Bazley's projection for a perturbed oscillator in three dimensions

(a) A particle in three dimensions has H = −∇² + V with V = V₀ + P, V₀ = 4r² and P = r⁴/20 (ħ²/2m = 1). E₀ is its lowest energy with angular momentum ℓ = 1. Bound E₀ from below using only matrix elements of 1/P.
(b) As in (a), with P = 2r⁴/5.
(c) As in (a), with P = 6r⁴/5.

Bounds are rounded outwards (lower ones down, upper ones up). Gaps and percentages come from the rounded numbers as printed.

(a) Writing ψ = rYf(r), with Y a spherical harmonic, makes f a radial function in 5 dimensions, with ∇²f = f″ + 4f′/r and weight r⁴.

With V₀ alone the levels are eₙ = 2(4n + 5), so E₀ ≥ 10. As P > 0, Cauchy–Schwarz gives P ≥ Σ|φᵢ⟩(M⁻¹)ᵢⱼ⟨φⱼ| over the first few eigenfunctions, with Mᵢⱼ = (φᵢ, φⱼ/P). This leaves all other levels unmoved. Here 1/P = 20/r⁴. In units of ‖φ₀‖², integrals are averages over e^(−2r²), with ⟨rⁿ⁺²⟩/⟨rⁿ⟩ = (n + 5)/4.

Start with φ₀ = e^(−r²):
  M₀₀ = ⟨20/r⁴⟩ = 320/3
The lowest level moves to 10 + 3/320 = 3203/320, which is under e₁ = 18 and so bounds E₀.

Add φ₁ = (1 − 4r²/5)e^(−r²), of energy 18 and squared norm 2/5:
  M₀₁ = ⟨20/r⁴ − 16/r²⟩ = 320/3 − 64/3 = 256/3
  M₁₁ = ⟨20/r⁴ − 32/r² + 64/5⟩ = 320/3 − 128/3 + 64/5 = 384/5
On this span the operator is diag(e) + M⁻¹diag(‖φ‖²) = [[3227/320, −3/80], [−3/32, 1155/64]]. Its characteristic equation 20480E² − 576128E + 3727113 = 0 has no root below 10.083, which is under e₂ = 26 and so bounds E₀.

Upper bound. Take f = φ = e^(−r²). Averaging over the normalized φ², ⟨rⁿ⁺²⟩/⟨rⁿ⟩ = (n + 5)/4, so ⟨r²⟩ = 5/4 and ⟨r⁴⟩ = 35/16. Then
  norm = 1
  kinetic = ⟨4r²⟩ = 5
  potential = ⟨r⁴/20 + 4r²⟩ = 7/64 + 5 = 327/64
and E₀ ≤ (5 + 327/64) = 647/64 < 10.1094.

So 10.0830 ≤ E₀ ≤ 10.1094, a gap of 25% of the shift that P causes (0.107). Numerically (uncertified) E₀ ≈ 10.10693. On the same scale the lower bounds 10.0000, 10.0093 and 10.0830 miss it by 100%, 91% and 22%, and the upper by 2.3%.

(b) With V₀ alone the levels are eₙ = 2(4n + 5), so E₀ ≥ 10. Here 1/P = 5/(2r⁴).

Start with φ₀ = e^(−r²):
  M₀₀ = ⟨5/(2r⁴)⟩ = 40/3
The lowest level moves to 10 + 3/40 = 403/40, which is under e₁ = 18 and so bounds E₀.

Add φ₁ = (1 − 4r²/5)e^(−r²), of energy 18 and squared norm 2/5:
  M₀₁ = ⟨5/(2r⁴) − 2/r²⟩ = 40/3 − 8/3 = 32/3
  M₁₁ = ⟨5/(2r⁴) − 4/r² + 8/5⟩ = 40/3 − 16/3 + 8/5 = 48/5
On this span the operator is diag(e) + M⁻¹diag(‖φ‖²) = [[427/40, −3/10], [−3/4, 147/8]]. Its characteristic equation 320E² − 9296E + 62697 = 0 has no root below 10.64, which is under e₂ = 26 and so bounds E₀.

Upper bound. Take f = (1 + r²/2)φ with φ = e^(−3r²/2). Averaging over the normalized φ², ⟨rⁿ⁺²⟩/⟨rⁿ⟩ = (n + 5)/6, so ⟨r²⟩ = 5/6, ⟨r⁴⟩ = 35/36, ⟨r⁶⟩ = 35/24 and ⟨r⁸⟩ = 385/144. Then
  norm = ⟨r⁴/4 + r² + 1⟩ = 35/144 + 5/6 + 1 = 299/144
  kinetic = ⟨9r⁶/4 + 6r⁴ + 4r²⟩ = 105/32 + 35/6 + 10/3 = 1195/96
  potential = ⟨r⁸/10 + 7r⁶/5 + 22r⁴/5 + 4r²⟩ = 77/288 + 49/24 + 77/18 + 10/3 = 2857/288
and E₀ ≤ (1195/96 + 2857/288)/(299/144) = 3221/299 < 10.773.

So 10.640 ≤ E₀ ≤ 10.773, a gap of 18% of the shift that P causes (0.754). Numerically (uncertified) E₀ ≈ 10.7541. On the same scale the lower bounds 10.000, 10.075 and 10.640 miss it by 100%, 90% and 15%, and the upper by 2.5%.

(c) With V₀ alone the levels are eₙ = 2(4n + 5), so E₀ ≥ 10. Here 1/P = 5/(6r⁴).

Start with φ₀ = e^(−r²):
  M₀₀ = ⟨5/(6r⁴)⟩ = 40/9
The lowest level moves to 10 + 9/40 = 409/40, which is under e₁ = 18 and so bounds E₀.

Add φ₁ = (1 − 4r²/5)e^(−r²), of energy 18 and squared norm 2/5:
  M₀₁ = ⟨5/(6r⁴) − 2/(3r²)⟩ = 40/9 − 8/9 = 32/9
  M₁₁ = ⟨5/(6r⁴) − 4/(3r²) + 8/15⟩ = 40/9 − 16/9 + 8/15 = 16/5
On this span the operator is diag(e) + M⁻¹diag(‖φ‖²) = [[481/40, −9/10], [−9/4, 153/8]]. Its characteristic equation 320E² − 9968E + 72945 = 0 has no root below 11.75, which is under e₂ = 26 and so bounds E₀.

Upper bound. Take f = (1 + r²)φ with φ = e^(−7r²/4). Averaging over the normalized φ², ⟨rⁿ⁺²⟩/⟨rⁿ⟩ = (n + 5)/7, so ⟨r²⟩ = 5/7, ⟨r⁴⟩ = 5/7, ⟨r⁶⟩ = 45/49 and ⟨r⁸⟩ = 495/343. Then
  norm = ⟨r⁴ + 2r² + 1⟩ = 5/7 + 10/7 + 1 = 22/7
  kinetic = ⟨49r⁶/4 + 21r⁴/2 + 9r²/4⟩ = 45/4 + 15/2 + 45/28 = 285/14
  potential = ⟨6r⁸/5 + 32r⁶/5 + 46r⁴/5 + 4r²⟩ = 594/343 + 288/49 + 46/7 + 20/7 = 5844/343
and E₀ ≤ (285/14 + 5844/343)/(22/7) = 25653/2156 < 11.899.

So 11.750 ≤ E₀ ≤ 11.899, a gap of 8.0% of the shift that P causes (1.87). Numerically (uncertified) E₀ ≈ 11.8734. On the same scale the lower bounds 10.000, 10.225 and 11.750 miss it by 100%, 88% and 6.6%, and the upper by 1.4%.